Effective mass along ∇z from the ground state's density, in a tetragonal lattice with space group P4₂/m

In the infinite continuum, H = −∇² + (∇²√ρ)/√ρ has ground state √ρ, where

ρ = 1 − 0.2 C₁ − 0.15 C₂
C₁ = cos x cos z − cos y cos z
C₂ = cos(2x + y) + cos(x − 2y)

The coordinates are the phases of the reciprocal basis vectors, in which ∇² = ∂x² + ∂y² + 1.5∂z². For small k along ∇z the lowest band is φ|k|². Bound φ = m/m*, which is also a mean-field condensate's superfluid fraction at this density.

Bounds are rounded outwards (lower ones down, upper ones up). Percentages come from the printed numbers.

For periodic u, the state √ρ exp(iκ(z + u)) has energy κ²J, where J = ⟨ρ|∇(z + u)|²⟩ is a mean over the cell. The best u is exact to order κ², so φ = min J/1.5. Subdividing the cell proves 0.44 ≤ ρ ≤ 1.56, so φ ≥ 0.44. By Cauchy–Schwarz, any conserved current also gives a lower bound. A uniform one gives φ ≥ 1/⟨1/ρ⟩ ≥ 0.95, and straight streamlines (Leggett) the mean of each line's harmonic mean, φ ≥ 0.97. At fixed z, ρ averages to 1, so no u(z) improves on φ ≤ 1.

Any u has a residual r = ∇·ρ∇(z + u), and correcting it would lower J by exactly ⟨r (−∇·ρ∇)⁻¹ r⟩. Replacing ρ there by its extremes puts the minimum between J − R/0.44 and J − R/1.56, where R = ⟨r (−∇²)⁻¹ r⟩. These eight waves are needed, with −∇²f = tf:

wave | t | mean square
f₁ = cos x sin z − cos y sin z | 2.5 | 1/2
f₂ = sin x sin y sin z | 3.5 | 1/8
f₃ = cos 2x sin z − cos 2y sin z | 5.5 | 1/2
f₄ = sin 2z | 6 | 1/2
f₅ = cos x cos y sin 2z | 8 | 1/8
f₆ = sin 2x sin 2y sin z | 9.5 | 1/8
f₇ = cos 2x sin 2z + cos 2y sin 2z | 10 | 1/2
f₈ = cos(3x + y) sin z − cos(x − 3y) sin z | 11.5 | 1/2

∇z·∇C₁ = −1.5 f₁ and ∇z·∇C₂ = 0. So u = 0 has r = 0.3 f₁ and R = 0.3²×(1/2)/2.5 ≈ 0.01800, giving 0.972 ≤ φ ≤ 0.993. Next vary u in f₁.

−∇·(C₁∇f₁) = (3/2) f₄ − 4 f₅ + (5/4) f₇
−∇·(C₂∇f₁) = −(1/2) f₂ − (3/4) f₃ + (7/2) f₆ + (9/4) f₈

With coefficient c₁, J = 1.5 − 0.3 c₁ + 1.25 c₁². Near its minimum, u = 0.12 f₁ has J ≈ 1.482000 and
r = −0.009 f₂ − 0.0135 f₃ + 0.036 f₄ − 0.096 f₅ + 0.063 f₆ + 0.03 f₇ + 0.0405 f₈.
Then R ≈ 0.000440 (its largest parts being 33% from f₅, 25% from f₄ and 16% from f₈), so 0.98733 ≤ φ ≤ 0.98782. The best u has the symmetry of ∇z·∇ρ, and all such waves up to a cutoff give:

symmetrized waves in u | J/1.5 ≤ | φ ≥ | φ ≤ | width/(1 − φ) | time
1 with t ≤ 2.5 | 0.98801 | 0.98733 | 0.98782 | 4.0% | 0.9 ms
3 with t ≤ 5.5 | 0.98799 | 0.98734 | 0.98781 | 3.8% | 5 ms
7 with t ≤ 7 | 0.98792 | 0.98742 | 0.98778 | 2.9% | 1 ms
16 with t ≤ 14 | 0.987696 | 0.987669 | 0.987688 | 0.15% | 0.8 ms
36 with t ≤ 22 | 0.9876844 | 0.9876805 | 0.9876833 | 0.023% | 1 ms
81 with t ≤ 37 | 0.98768253 | 0.98768233 | 0.98768248 | 0.0012% | 6 ms

So 1.01247113 ≤ m*/m ≤ 1.01247129. Second order in ρ − 1 gives 1 − 0.01800/1.5, which is provably too high, by about 2.6% of 1 − φ. Along ∇x, φ lies in [0.9843, 0.9844], so that direction is heavier.

Changing the modulation gives:

ρ | second order | certified φ
1 − 0.1 C₁ − 0.075 C₂ | 0.9970 | [0.9969, 0.9970]
1 − 0.15 C₂ | 1 | 1
1 − 0.2 C₁ | 0.9880 | [0.9877, 0.9878]